8 to 79 nucleons held together by a nuclear force without exchange

N identical fermions move in the three-dimensional continuum at zero total momentum, with H = Σpᵢ²/2m + Σv(rᵢⱼ) over all pairs and v(r) = 61 exp(−r²) − 60 exp(−(r/1.8)²). Units are MeV and fm, with ħ²/m = 41.47. They have four spin–isospin states. Bound the bottom E of the spectrum when these hold 2 + 2 + 2 + 2, 4 + 4 + 3 + 3, 9 + 9 + 9 + 8 or 20 + 20 + 20 + 19 particles.

Bounds are rounded outwards (lower ones down, upper ones up), with each boson energy in the summary rounded up. Gaps come from the printed numbers.

Pairs. At zero total momentum H is the sum over pairs of ap² + v with a = 82.94/N (Hall–Post), so an even pair is above that operator's lowest even level, and an odd pair above its lowest odd one (0 if there is none). Even pairs outnumber odd ones by at most Σ(column − row) over the Young diagram whose columns are the spin populations.
Stars. H is also half the sum, over each choice of a central particle, of the others moving independently around it in ap² + v with a = 41.47/(N − 1) (Lévy-Leblond). They must fill its levels by Pauli's rule. Let Fₙ be the sum of the lowest n states; labels such as 1p count the levels within a partial wave. A spin state with n particles then contributes [(N − n)Fₙ + nFₙ₋₁]/2.
Upper bounds come from determinants of oscillator orbitals, the lowest being exp(−r²/2s), filled in the order x, y, z, xx, xy, xz, yy, …. With Q quanta, their internal kinetic energy is 41.47(Q + (3/2)(N − 1))/2s, and their potential energy is a sum of Talmi integrals Iₖ, the means of v in the densities r²ᵏ exp(−r²/2s).

N = 2 + 2 + 2 + 2. At a ≈ 10.37 the even and odd levels are at least −10.20 and −1.82. The diagram gives 8, so at least 10 of the 28 pairs are odd, and E ≥ 18 × (−10.20) + 10 × (−1.82) ≥ −201.8. At a ≈ 5.924 the lowest states are at or above −13.52 (1s) and −7.31 (1p ×3), so E ≥ 12 F₂ + 4 F₁ = 12 × (−20.83) + 4 × (−13.52) ≥ −304.1. The determinant has Q = 4 and ⟨H⟩ = 300.6575/s + (33/2)I₀ + 7I₁ + (9/2)I₂. At s = 1.28, I₀, I₁, … ≈ −15.96966, −11.44309, −7.100809, so ⟨H⟩ ≈ 234.89 − 375.55 and E ≤ −140.6.

N = 4 + 4 + 3 + 3. At a ≈ 5.924 the even and odd levels are at least −13.52 and −7.31. The diagram gives 1, so at least 45 of the 91 pairs are odd, and E ≥ 46 × (−13.52) + 45 × (−7.31) ≥ −951. At a = 3.19 the lowest states are at or above −16.29 (1s) and −12.44 (1p ×3), so E ≥ 10 F₄ + 15 F₃ + 3 F₂ = 10 × (−53.61) + 15 × (−41.17) + 3 × (−28.73) ≥ −1240. The determinant has Q = 10 and ⟨H⟩ = 611.6825/s + (147/4)I₀ + (77/2)I₁ + (63/4)I₂. At s = 0.859, I₀, I₁, … ≈ −18.08, −15.70, −11.69, so ⟨H⟩ ≈ 712 − 1453 and E ≤ −741.

N = 9 + 9 + 9 + 8. At a ≈ 2.370 the even and odd levels are at least −17.33 and −14.38. The diagram gives −85, so at least 340 of the 595 pairs are odd, and E ≥ 255 × (−17.33) + 340 × (−14.38) ≥ −9309. At a ≈ 1.220 the lowest states are at or above −19.19 (1s), −17.64 (1p ×3) and −15.01 (1d ×5), so E ≥ 39 F₉ + 27 F₈ + 4 F₇ = 39 × (−147.16) + 27 × (−132.15) + 4 × (−117.14) ≥ −9776. The determinant has Q = 50 and ⟨H⟩ = 2094.235/s + (1179/8)I₀ + (1917/8)I₁ + (377/8)I₂ + (819/8)I₃ + (117/2)I₄. At s = 0.543, I₀, I₁, … ≈ −18.643, −19.421, −17.162, −14.108, −11.168, so ⟨H⟩ ≈ 3856.8 − 10307.7 and E ≤ −6450.

N = 20 + 20 + 20 + 19. At a ≈ 1.050 the even and odd levels are at least −19.54 and −18.21. The diagram gives −624, so on average at least 1852.5 of the 3081 pairs are odd, and E ≥ 1228.5 × (−19.54) + 1852.5 × (−18.21) ≥ −57739. At a ≈ 0.5317 the lowest states are at or above −20.85 (1s), −20.19 (1p ×3), −18.96 (1d ×5), −17.26 (1f ×7) and −15.19 (1g ×9), so E ≥ 88.5 F₂₀ + 60 F₁₉ + 9.5 F₁₈ = 88.5 × (−357.80) + 60 × (−342.61) + 9.5 × (−327.42) ≥ −55333. The determinant has Q = 177 and ⟨H⟩ = 6096.09/s + ⟨V⟩. At s = 0.374, ⟨H⟩ ≈ 16300 − 55709 and E ≤ −39409.

Summary. The first bound puts every pair in the even level. The gap is between the best lower bound and the upper one, relative to the size of the lower bound.
N | no Pauli rule | parity | stars | upper bound | gap
2 + 2 + 2 + 2 | −285.6 | −201.8 | −304.1 | −140.6 | 30% (parity)
4 + 4 + 3 + 3 | −1231 | −951 | −1240 | −741 | 22% (parity)
9 + 9 + 9 + 8 | −10312 | −9309 | −9776 | −6450 | 31% (parity)
20 + 20 + 20 + 19 | −60203 | −57739 | −55333 | −39409 | 29% (stars)
Subtracting the energy of a Gaussian state of as many bosons proves that antisymmetry costs at least −201.8 + 277.6 = 75.8 for N = 8, −951 + 1182 = 231 for N = 14 and −9309 + 9583 = 274 for N = 35; for the rest it proves nothing.